24 + 4 unequal charges on the sphere S² with the Yukawa repulsion exp(−2r)/r

28 classical particles lie on the unit sphere in ℝ³: 24 of kind A with charge q = 1 and 4 of kind B with charge q = 3. A pair at chord distance r has the energy qq′ times exp(−2r)/r. Enclose the lowest total energy E₀.

Bounds are rounded outwards (lower ones down, upper ones up). Unless stated otherwise, gaps come from the printed bounds.

Write exp(−2r)/r as f(t), with t = x·y = 1 − r²/2. The zonal polynomials of S² are P₁ = t, P₂ = (3t² − 1)/2, P₃ = (5t³ − 3t)/2, P₄ = (35t⁴ − 30t² + 3)/8, … By the addition theorem, Σ_ij z_i z_j P_k(t_ij) ≥ 0 for any weights z.

First take z = q. Then any h = Σ c_k P_k ≤ f with c₁, c₂, … ≥ 0 gives E₀ ≥ [1296c₀ − 60h(1)]/2, as Σq = 36 and Σq² = 60. That is the Delsarte–Yudin problem for M = 108/5 ≈ 21.6 equal particles. If their low multipoles vanished, a particle's partners would have Σ t^j = M⟨t^j⟩ − 1, with the uniform average ⟨t^j⟩, that is −1, 6.2, −1, 3.32, −1, 2.0857, … The best h of degree m touches f at the nodes t of their Gauss or Radau rule, with weights w, and proves 30 Σ w f. The table skips some m, and uses the unrounded t and w.
m | t (w) | f(t) | lower bound
1 | −0.049 (20.6) | 0.03814 | 23.5
2 | −1 (5.11), 0.265 (15.49) | 0.009158, 0.07304 | 35.3
3 | −0.603 (10.14), 0.490 (10.46) | 0.01554, 0.1312 | 45.8
4 | −1 (2.22), −0.341 (10.31), 0.587 (8.07) | 0.009158, 0.02309, 0.1786 | 50.99
5 | −0.797 (5.42), −0.092 (8.83), 0.650 (6.35) | 0.01191, 0.03522, 0.2246 | 54.05
7 | −0.920 (2.3), −0.546 (5.69), 0.072 (7.16), 0.680 (5.45) | 0.01013, 0.01689, 0.04810, 0.2524 | 55.19

A single h touches f at the same t for all pairs, whatever their charges. Instead give pairs of the kinds a and b their own h_ab = c_ab + Σ G_k[a, b] P_k ≤ f. If the matrices G_k are positive semidefinite, each multipole term T_k = ½ Σ_ij q_i q_j G_k[a_i, a_j] P_k(t_ij) is nonnegative, and E is a constant plus Σ_pairs qq′(f − h_ab) + Σ T_k. A certificate of degree 4, checked in interval arithmetic, is
h_AA = 0.11205 + 0.2319 P₁ + 0.2066 P₂ + 0.1387 P₃ + 0.0611 P₄
h_AB = 0.1058 + 0.1993 P₁ + 0.1637 P₂ + 0.0934 P₃ + 0.0323 P₄
h_BB = 0.09705 + 0.1713 P₁ + 0.1298 P₂ + 0.0635 P₃ + 0.0171 P₄
The G_k pass an exact positivity test, with determinants 4.0×10⁻⁶, 1.9×10⁻⁵, 8.4×10⁻⁵, 1.5×10⁻⁶. The constant is qq′c_ab for each pair, less ½q² Σ_k G_k[a, a] for each particle:
E₀ ≥ 276 × 0.11205 + 288 × 0.1058 + 54 × 0.09705 − 12 × 0.6383 − 18 × 0.3817 = 52.1067.

Semidefinite programs give the best certificates. The middle columns are the dual optimum's nearest shell with at least 0.05 partners, as t (partners), and are uncertified.
degree | A around A | A around B | B around B | lower bound | seconds
1 | −0.013 (23) | −0.068 (24) | −0.126 (3) | 23.6 | 0.08
2 | 0.314 (17.75) | 0.237 (16.95) | 0.154 (2.73) | 35.5 | 0.1
4 | 0.653 (9.29) | 0.542 (8.48) | 0.417 (1.88) | 52.13 | 0.2
6 | 0.764 (5.62) | 0.613 (7.25) | 0.437 (1.25) | 57.53 | 0.3
9 | 0.789 (4.23) | 0.664 (7.02) | −0.035 (1.36) | 58.839 | 0.4
15 | 0.791 (4.17) | 0.663 (7.05) | −0.077 (1.4) | 58.859 | 0.8
24 | 0.791 (4.16) | 0.663 (7.04) | −0.078 (1.43) | 58.861 | 1.5

The best of 800 numerical descents (point group C4) has its nearest pairs in these ranges (up to four in a row).
pairs | t (partners) | energy of all such pairs
A around A | 0.82 to 0.75 (4), 0.64 to 0.62 (0.33), 0.48 to 0.25 (5.33), 0.19 (0.33) | 30.758
A around B | 0.69 to 0.61 (7), 0.2 to 0.17 (5), −0.02 (1), −0.23 (1) | 26.438
B around B | 0.05 (2), −0.9 (1) | 1.838
So 58.861 ≤ E₀ ≤ 59.034. Relative to the upper bound, the gap is 6.5% with a single h of degree 7, and with matrices 60% at degree 1, 40% at 2, 12% at 4, 2.5% at 6, 0.33% at 9, 0.30% at 15 and 0.29% at 24.

From unrounded values, the last gap comes from f − h on AA pairs (33%), f − h on AB pairs (14%), T₁₀ (9%), T₈ (7%) and other terms, each no larger (37% in all). In the degree-24 certificate, the top eigenvectors of G₁, G₂, …, times the charges, weight a B 2.38, 2.13, 1.79, 1.39, 0.91, 0.36, −0.27, −1.08 times as much as an A, against the charge ratio 3.